A one-dimensional cluster A₃BC with contact forces

The real line holds three bosons A of mass 9, one particle B of mass 2 and a fixed centre C. H = Σpᵢ²/2mᵢ + Σgᵢⱼδ(xᵢ − xⱼ) over ten pairs (ħ = 1), where g(AA) = 1, g(AB) = −4, g(AC) = −2 and g(BC) = −2. Is A₃BC stable, and where is the bottom E of its spectrum?

Decimal bounds, including those on the margin of stability, are rounded outwards (lower ones down, upper ones up). Percentages come from the printed bounds.

A pair of reduced mass μ has the cusp exp(−κ|x|), with κ = −μg: κ(AA) = −1 × 9/2 = −9/2, κ(AB) = 4 × 18/11 = 72/11, κ(AC) = 2 × 9 = 18 and κ(BC) = 2 × 2 = 4. So AB is bound at −½ × 72/11 × 4 = −144/11, AC is bound at −½ × 18 × 2 = −18 and BC is bound at −½ × 4 × 2 = −4.

Share each particle's kinetic energy equally among its attractive pairs (two for A, four for B), which then have reduced masses μ(AB) = 72/13, μ(AC) = 18 and μ(BC) = 8. Dropping the AA repulsion leaves E ≥ −Σμg²/2 = −3340/13 ≥ −256.9231.

Barta: E is at least the least Hψ/ψ of any positive ψ. The product ψ of the ten cusps cancels every δ, and decays in each gap at the rate a = Σκ of the pairs spanning it. With vᵢ = −∂ᵢ ln ψ/mᵢ, the ten orderings up to reflection have
ordering | a | v | Hψ/ψ = −Σ½mv² | probability
AAABC | 171/11, 441/11, 810/11, 58 | −19/11, −30/11, −41/11, 86/11, 0 | −20635/121 | 0.0186
AAACB | 171/11, 441/11, 810/11, 260/11 | −19/11, −30/11, −41/11, 0, 130/11 | −30139/121 | 0.0456
AABAC | 171/11, 441/11, 413/11, 58 | −19/11, −30/11, 14/11, −25/11, 0 | −8683/121 | 0.0364
AABCA | 171/11, 441/11, 413/11, 171/11 | −19/11, −30/11, 14/11, 0, 19/11 | −7495/121 | 0.1360
AACAB | 171/11, 441/11, 287/11, 260/11 | −19/11, −30/11, 0, 3/11, 130/11 | −22615/121 | 0.1287
AACBA | 171/11, 441/11, 287/11, 171/11 | −19/11, −30/11, 0, 58/11, 19/11 | −10663/121 | 0.1956
ABAAC | 171/11, 287/11, 413/11, 58 | −19/11, −58/11, −14/11, −25/11, 0 | −8683/121 | 0.0560
ABACA | 171/11, 287/11, 413/11, 171/11 | −19/11, −58/11, −14/11, 0, 19/11 | −7495/121 | 0.2089
ACAAB | 171/11, 413/11, 287/11, 260/11 | −19/11, 0, 14/11, 3/11, 130/11 | −19447/121 | 0.1374
BAAAC | 260/11, 287/11, 413/11, 58 | −130/11, −3/11, −14/11, −25/11, 0 | −20635/121 | 0.0368
The least value, in AAACB, proves E ≥ −30139/121 ≥ −249.0827. The probabilities go as 1/Πa, and averaging with their unrounded values gives E ≤ −112.1709.

The v need not be a gradient. Squaring ∂ᵢ + mᵢvᵢ proves E ≥ −max Σ½mv² whenever the separation speeds of two neighbours, before and after their exchange, add up to at least −2g: −2 for AA, 8 for AB, 4 for AC and 4 for BC. The centre C keeps v = 0. The optimum rounds to this, with v reversed and negated in mirror images.
ordering | v | Σ½mv²
AAABC | −1.79, −2.79, −3.79, 3.83, 0 | 128.75425
AAACB | −1.07, −2.07, −3.07, 0, 7.83 | 128.15505
AABAC | −3.08, −4.08, −1.66, −1.28, 0 | 127.726
AABCA | −2.71, −3.71, −0.11, 0, 2.72 | 128.2918
AACAB | −1.44, −2.44, 0, 0.93, 9.39 | 128.18655
AACBA | −2.04, −3.04, 0, 3.89, 3.43 | 128.38855
ABAAC | −4.16, −6.15, −0.57, −1.57, 0 | 128.2518
ABACA | −3.91, −5.36, −0.96, 0, 2.43 | 128.2453
ACAAB | −1.88, 0, 1.56, 0.56, 10.01 | 128.4673
BAAAC | −10.11, −0.12, −1.12, −2.12, 0 | 128.1465
In AACAB, for instance, AA has 2 × (−1) = −2, AC has 2.44 + 1.56 = 4 with ACAAB, CA has 0.93 + 3.07 = 4 with AAACB and AB has 8.46 − 0.46 = 8 with AACBA. Hence E ≥ −128.75425.

For an upper bound, let the rate in a gap depend freely on the two groups that it separates: a = 21.4 for A–A₂BC, 19.6 for B–A₃C, 62.5 for C–A₃B, 45.3 for A₂–ABC, 30.7 for AB–A₂C, 44.7 for AC–A₂B and 72.4 for BC–A₃.
ordering | probability, rounded to sum to 1 | v | Σ½mv² | contacts Σga
AAABC | 0.0224 | −107/45, −239/90, −271/90, 4.95, 0 | 122.5 | 21.4 + 45.3 − 289.6 − 125 = −347.9
AAACB | 0.0716 | −107/45, −239/90, −271/90, 0, 9.8 | 194.0 | 21.4 + 45.3 − 144.8 − 39.2 = −117.3
AABAC | 0.0364 | −107/45, −239/90, 0.3, −89/45, 0 | 74.87 | 21.4 − 181.2 − 178.8 − 125 = −463.6
AABCA | 0.1062 | −107/45, −239/90, 0.3, 0, 107/45 | 82.71 | 21.4 − 181.2 − 89.4 − 42.8 = −292
AACAB | 0.1688 | −107/45, −239/90, 0, 37/30, 9.8 | 160.1 | 21.4 − 90.6 − 61.4 − 78.4 = −209
AACBA | 0.1546 | −107/45, −239/90, 0, 4.65, 107/45 | 104.2 | 21.4 − 90.6 − 61.4 − 85.6 = −216.2
ABAAC | 0.0536 | −107/45, −4.65, −14/9, −89/45, 0 | 75.56 | −85.6 − 122.8 + 44.7 − 125 = −288.7
ABACA | 0.1567 | −107/45, −4.65, −14/9, 0, 107/45 | 83.40 | −85.6 − 122.8 − 89.4 − 42.8 = −340.6
ACAAB | 0.1711 | −107/45, 0, 14/9, 37/30, 9.8 | 139.2 | −42.8 − 89.4 + 30.7 − 78.4 = −179.9
BAAAC | 0.0586 | −9.8, −37/30, −14/9, −89/45, 0 | 131.4 | −78.4 + 30.7 + 44.7 − 125 = −128
The unrounded entries give E ≤ −119.9976, and sums of 3, 8 and 24 such functions, with identical particles told apart and then symmetrized, give −121.1083, −121.5793 and −121.9557 (3.3 s).

Against E ≤ −121.9557, relative gaps are 111% for shared kinetic energy, 104% for Barta and 5.2% for the unrounded v, whose bound is −128.2814 (20 ms). Dropping the AA repulsion lowers that to −158.382. Uncertified, the optimum's multipliers (and the trial state) give probability 0.217 (0.187) to AACAB, 0.195 (0.173) to ACAAB and 0.132 (0.149) to AACBA, the trial state's three likeliest orderings, while ⟨δ⟩ is 7.93 (9.13) for AA, 11.98 (10.90) for AB, 18.27 (19.20) for AC and 13.51 (12.49) for BC.

The same bound on the fragments gives thresholds of at least −88.8690 for A + A₂BC, at least −49.4016 for C + A₃B, at least −48.9388 for AC + A₂B, at least −46.2496 for A₂ + ABC, at least −41.7900 for AB + A₂C, at least −34.4227 for B + A₃C and −4 for BC + A₃. So A₃BC is stable, by at least 33.0867, or about 27% of |E|.